Bound states of a waveguide junction with three leads

· · · · A · ↑
· · · B C D E
· ↑ · F G · ·
· H I J · · ·
· K · · · · ·
L M · · · · ·
↓ · · · · · ·

The lettered columns are 3, 2, 2, 3, 3, 3 and 2 wide, and the rows, from the top, 3, 2, 2, 2, 2 and 2 high. Each arrow continues its row or column to infinity. With hard walls, bound the eigenvalues λₙ of −∇² below the continuum.

Bounds are rounded outwards (lower ones down, upper ones up). Gaps and binding energies come from the printed numbers.

The leads are 2 and 3 wide, so the continuum's edge is π²/9 = 1.096623. Hersch's method gives each shared border its own number p, and adds p∫ψ² over that border to the energy on one side and −p∫ψ² on the other, which changes nothing in total. Each piece then separates into intervals with these Robin coefficients at their ends (∞ at walls), and λ₁ is at least the lowest piece's level. The table gives each interval's two coefficients and its ground state, with rounded constants and coordinates measured within the piece, and adds up the exact levels, each rounded down.

piece | x ends: ground state | y ends: ground state | level ≥
A | (∞, ∞): sin(πx/3) | (−0.71, ∞): sinh(0.687(3−y)) | 1.096 − 0.473 = 0.623
B | (∞, −0.24): sin(0.297x) | (−0.08, ∞): sin(0.731(2−y)) | 0.088 + 0.534 = 0.622
C | (0.24, 1.35): sin(0.537(3−x) + 0.38) | (0.15, 0.71): cos(0.574y − 0.26) | 0.288 + 0.328 = 0.616
D | (−1.35, 0.96): cosh(1.35(3−x) + 0.89) | (∞, ∞): sin(πy/2) | −1.823 + 2.467 = 0.644
E | (−0.96, ∞): sinh(0.911(2−x)) | (∞, 1.36): sin(1.21y) | −0.831 + 1.458 = 0.627
F | (∞, 0.15): sin(0.605x) | (0.57, 0.08): cos(0.503y − 0.85) | 0.365 + 0.252 = 0.617
G | (−0.15, ∞): sin(0.405(3−x)) | (∞, −0.15): sin(0.676y) | 0.164 + 0.457 = 0.621
H | (∞, −0.68): sinh(0.539x) | (1.35, 1.36): cos(0.956y − 0.95) | −0.291 + 0.914 = 0.623
I | (0.68, −1.35): cosh(1.35x + 0.55) | (∞, ∞): sin(πy/2) | −1.834 + 2.467 = 0.633
J | (1.35, ∞): sin(0.858(3−x)) | (∞, −0.57): sinh(0.329y) | 0.736 − 0.108 = 0.628
K | (∞, ∞): sin(πx/2) | (0.82, −1.35): cosh(1.35y + 0.70) | 2.467 − 1.831 = 0.636
L | (∞, −0.74): sinh(0.721x) | (0.69, ∞): sin(1.07(2−y)) | −0.520 + 1.148 = 0.628
M | (0.74, ∞): sin(1.08(2−x)) | (∞, −0.82): sinh(0.739y) | 1.176 − 0.546 = 0.630

The lead at L, with p = −0.69, has π²/9 − 0.69² ≥ 0.620 and the leads at E and H, with p = −1.36, have π²/4 − 1.36² ≥ 0.617. So λ₁ ≥ 0.616.

Cutting off a lead 1.5 widths down with a Robin wall of coefficient κ leaves a tail that costs at least its threshold minus κ². So λₙ is at least the smaller of that and the cut region's n-th level, which finite elements bound by Lehmann–Goerisch. The same functions, with tails that decay at the rate κ, give upper bounds. Binding is the edge minus the upper bound.

n | widest lead's κ | lower | upper | binding/edge | gap/binding
1 | 0.6322 | 0.696798 | 0.696808 | 36.5% | 0.0025%

Neumann cuts at the arrows' tails (Robin ones in narrower leads) leave level 2 at or above 1.174, so exactly one level lies below the edge. The maps give the trial probabilities in percent (uncertified).

n = 1, with under 1% in the leads:
 ·  ·  ·  ·  4  ·  ·
 ·  ·  · 17 33  1 <1
 ·  ·  · 24 19  ·  ·
 · <1 <1  2  ·  ·  ·
 · <1  ·  ·  ·  ·  ·
<1 <1  ·  ·  ·  ·  ·